Building the Kantorovich potential of three atoms on 11 sites of a square lattice

A finite lattice model has three atoms, at most one per site. The sites are A (1,0), B (2,0), C (3,0), D (1,1), E (2,1), F (1,2), G (2,2), H (0,3), J (1,3), K (2,3), L (3,3):

    A B C
    D E
    F G
  H J K L

The soft-core pair energy 100/(1 + r⁶/27) is rounded to w = 96, 77, 30, 18, 5, 4, 3, 1, 0 at squared distances r² = 1, 2, 4, 5, 8, 9, 10, 13, 18. The mean occupations are ρ = A 0.2, B 0.4, C 0.4, D 0.2, E 0.2, F 0.2, G 0.2, H 0.4, J 0.4, K 0.2, L 0.2. A plan is a mixture of configurations (lists of occupied sites) with these means, and V is the least mean repulsion of any plan. No quantum state with these occupations has less.

The pair energies are
   B  C  D  E  F  G  H  J  K  L
A 96 30 96 77 30 18  3  4  3  1
B    96 77 96 18 30  1  3  4  3
C       18 77  5 18  0  1  3  4
D          96 96 77 18 30 18  5
E             77 96  5 18 30 18
F                96 77 96 77 18
G                   18 77 96 77
H                      96 30  4
J                         96 30
K                            96

Given any potential u on the sites, call a configuration's repulsion minus its sum of u its net energy. If c is the lowest of the 165 net energies, averaging gives V ≥ c + Σ u_i ρ_i. Start from the Hartree potential Σ_{j≠i} w_ij ρ_j, rounded: u = A 98, B 105, C 70, D 135, E 157, F 157, G 149, H 70, J 110, K 117, L 59. The lowest is CDK, with c = 39 − 70 − 135 − 117 = −283, so V ≥ −283 + 316.4 = 33.4.

If every lowest configuration has at most k atoms in a set S, but ρ(S) > k, raising u on S by δ gains δ(ρ(S) − k), until a fuller configuration ties. Each step scans many sets for an S with a large gain. It lists the configurations that are lowest, then one that ties with them soonest and its present net energy.
1. S = J has ρ = 0.4 but gets none from CDK. AEJ has 1 there, at 99 − 98 − 157 − 110 = −266, so δ = 17. Now u = (98, 105, 70, 135, 157, 157, 149, 70, 127, 117, 59), c = −283, V ≥ 40.2.
2. S = ABCHJKL has ρ = 2.2 but gets 2 from AEJ, CDJ, CDK. ACJ has 3 there, at 35 − 98 − 70 − 127 = −260, so δ = 23. Now u = (121, 128, 93, 135, 157, 157, 149, 93, 150, 140, 82), c = −329, V ≥ 44.8.
3. S = BCEGH has ρ = 1.6 but gets 1 from ACJ, AEJ, CDJ, CDK. BHK has 2 there, at 35 − 128 − 93 − 140 = −326, so δ = 3. Now u = (121, 131, 96, 135, 160, 157, 152, 96, 150, 140, 82), c = −332, V ≥ 46.6.
4. S = CEFGHL has ρ = 1.6 but gets 1 from ACJ, AEJ, BHK, CDJ, CDK. BFL has 2 there, at 39 − 131 − 157 − 82 = −331, so δ = 1. Now u = (121, 131, 97, 135, 161, 158, 153, 97, 150, 140, 83), c = −333, V ≥ 47.2.
5. S = G has ρ = 0.2 but gets none from ACJ, AEJ, BFL, BHK, CDJ, CDK, EHK. AGH has 1 there, at 39 − 121 − 153 − 97 = −332, so δ = 1. Now u = (121, 131, 97, 135, 161, 158, 154, 97, 150, 140, 83), c = −333, V ≥ 47.4.

The lowest configurations can now be mixed into ρ, and such a plan attains the bound:
probability | configuration | repulsion | sum of u
0.2 | ACJ | 30 + 4 + 1 = 35 | 368
0.2 | BFL | 18 + 3 + 18 = 39 | 372
0.2 | BGH | 30 + 1 + 18 = 49 | 382
0.2 | CDJ | 18 + 1 + 30 = 49 | 382
0.2 | EHK | 5 + 30 + 30 = 65 | 398
Hence V = 0.2·35 + 0.2·39 + 0.2·49 + 0.2·49 + 0.2·65 = 47.4, which is 110.84 below the mean field, Σ_{i<j} w_ij ρ_i ρ_j = 158.24. Relative to that 110.84, the gap was 13% initially, 6.5% after step 1, 0.72% after step 3 and 0.18% after step 4.

A state with this density exceeds V by its mean net energy above c. The next configurations are BFK (3 above), BJL (5 above), EJL (5 above), AGJ (7 above), BEJ (8 above) and BGJ (8 above). So any state with this density, quantum or classical, whose repulsion is at most 47.7 has at least 90% of its probability on the nine lowest ones.